One electron on the bare nuclei of C₃H₆OS (SMILES O=CCCS)

The 11 nuclei of C₃H₆OS are fixed by this idealized Z-matrix, in bohr and degrees:
O1
C2 O1 2.3
C3 C2 2.85 O1 124
C4 C3 2.85 C2 111 O1 5
S5 C4 3.45 C3 110 C2 180
H6 C2 2.1 O1 120 C3 180
H7 C3 2.05 C2 107 O1 −120
H8 C3 2.05 C2 107 O1 125
H9 C4 2.05 C3 111 C2 −60
H10 C4 2.05 C3 111 C2 60
H11 S5 2.55 C4 97 C3 70
One nonrelativistic electron in ℝ³ has H = −½Δ − Σ Zᵢ/rᵢ in atomic units. We enclose the deepest levels of this ion, C₃H₆OS⁴⁷⁺.

Bounds are rounded outwards (lower ones down, upper ones up). Percentages come from the printed numbers.

Near a nucleus Z, the other 10 attract by Φ + U₁ + U₂ + …, where the multipole Uₗ has the angular mean square (Mₗrˡ)²/(2l+1), so M₁ is the field. Its 1s level should be near e = −Z²/2 − Φ. Distances are shown rounded, but all sums use them unrounded.
S5: Φ = 8/8.64 + 6/7.77 + 6/5.17 + 6/3.45 + 1/9.38 + 1/5.61 + 1/5.54 + 2×1/4.54 + 1/2.55 ≈ 5.896, so e ≈ −133.896. The fields, 0.50 from C4, 0.22 from C3, 0.15 from H11, 0.11 from O1 and 6 more, combine to M₁ = 1.06; M₂ = 0.194 and M₃ = 0.058.

Cutting space into disjoint balls and their exterior, with Neumann conditions, lowers every level. For a nucleus alone in a ball of radius d, the slopes of hydrogen's regular s and p solutions at Zd give floors, in units of Z²: S (d = 1) has its first two levels above −0.501×256 and −0.126×256; O (d = 0.7) has no level under −0.503×64; C (d = 0.7) has no level under −0.522×36; H (d = 0.6) has no level under −2.557. In O1's ball the others attract by at most Σ Z/(distance − 0.7) ≈ 6/1.6 + 6/3.85 + 6/4.52 + 16/7.94 + 1/3.11 + 1/5.10 + 1/5.15 + 1/4.39 + 1/4.50 + 1/8.47, which rounds up to 10.0. The exterior's potential is harmonic, so it is lowest on some ball's surface. For each ball, here are that attraction, the floors under its first two levels, and the floor under the potential on its surface.
ball | others | first | second | surface
O1 | 10.0 | −42.2 | – | −21.5
C2 | 13.5 | −32.3 | – | −22.1
C3 | 13.8 | −32.6 | – | −22.4
C4 | 14.4 | −33.2 | – | −23.0
S5 | 7.6 | −135.9 | −39.9 | −23.6
H9 (the worst H) | 14.3 | −16.9 | – | −16.0
So at most one level lies under ρ = −42.2, set by O1's first level, and the ground energy is at least −135.9, against −1152 for the united atom. The balls tried give no ρ a full hartree above the 1s levels of C and O, so those aren't enclosed.

With that count, Temple's lower bound lies about σ²/(−42.2 − e) under the energy of a trial function with variance σ². A plain 1s has σ² ≈ M₁²/Z² + 9M₂²/2Z⁴ + 45M₃²/Z⁶. The factor 1 + Σ Uₗ(1/(lZ²) + r/((l+1)Z)), over l ≤ L, cancels those multipoles and gains about 9M₁²/4Z⁴ + 15M₂²/2Z⁶ + 525M₃²/8Z⁸.
S5: σ² ≈ 1.06²/256 + 0.194²/14564 + 0.058²/372827 ≈ 0.0044, and with every remainder bounded it is at most 0.0044, costing 0.0044/91.7 = 4.8×10⁻⁵. Polarizing gains 3.9×10⁻⁵ + 1.7×10⁻⁸ + 5.1×10⁻¹¹, and leaves σ² ≤ 2.8×10⁻⁶, 2.1×10⁻⁸, 1.1×10⁻⁸ for L = 1, 2, 3.

Temple's and Ritz's bounds take 0.1 s of interval arithmetic. The table has the level's enclosure without polarization, its widths before rounding as L grows, and the best enclosure.
level | near | L=0 | widths at L=1, 2, 3 | best | width/Φ
1 | S5 | [−133.896283, −133.896234] | 3×10⁻⁸, 2×10⁻¹⁰, 1×10⁻¹⁰ | [−133.896272861, −133.896272860] | 2×10⁻⁸%

To more digits S5's e is in [−133.8962346, −133.8962345], so level 1 lies between 3.82×10⁻⁵ and 3.84×10⁻⁵ below it. The balls' −135.9 was 1.5% too low.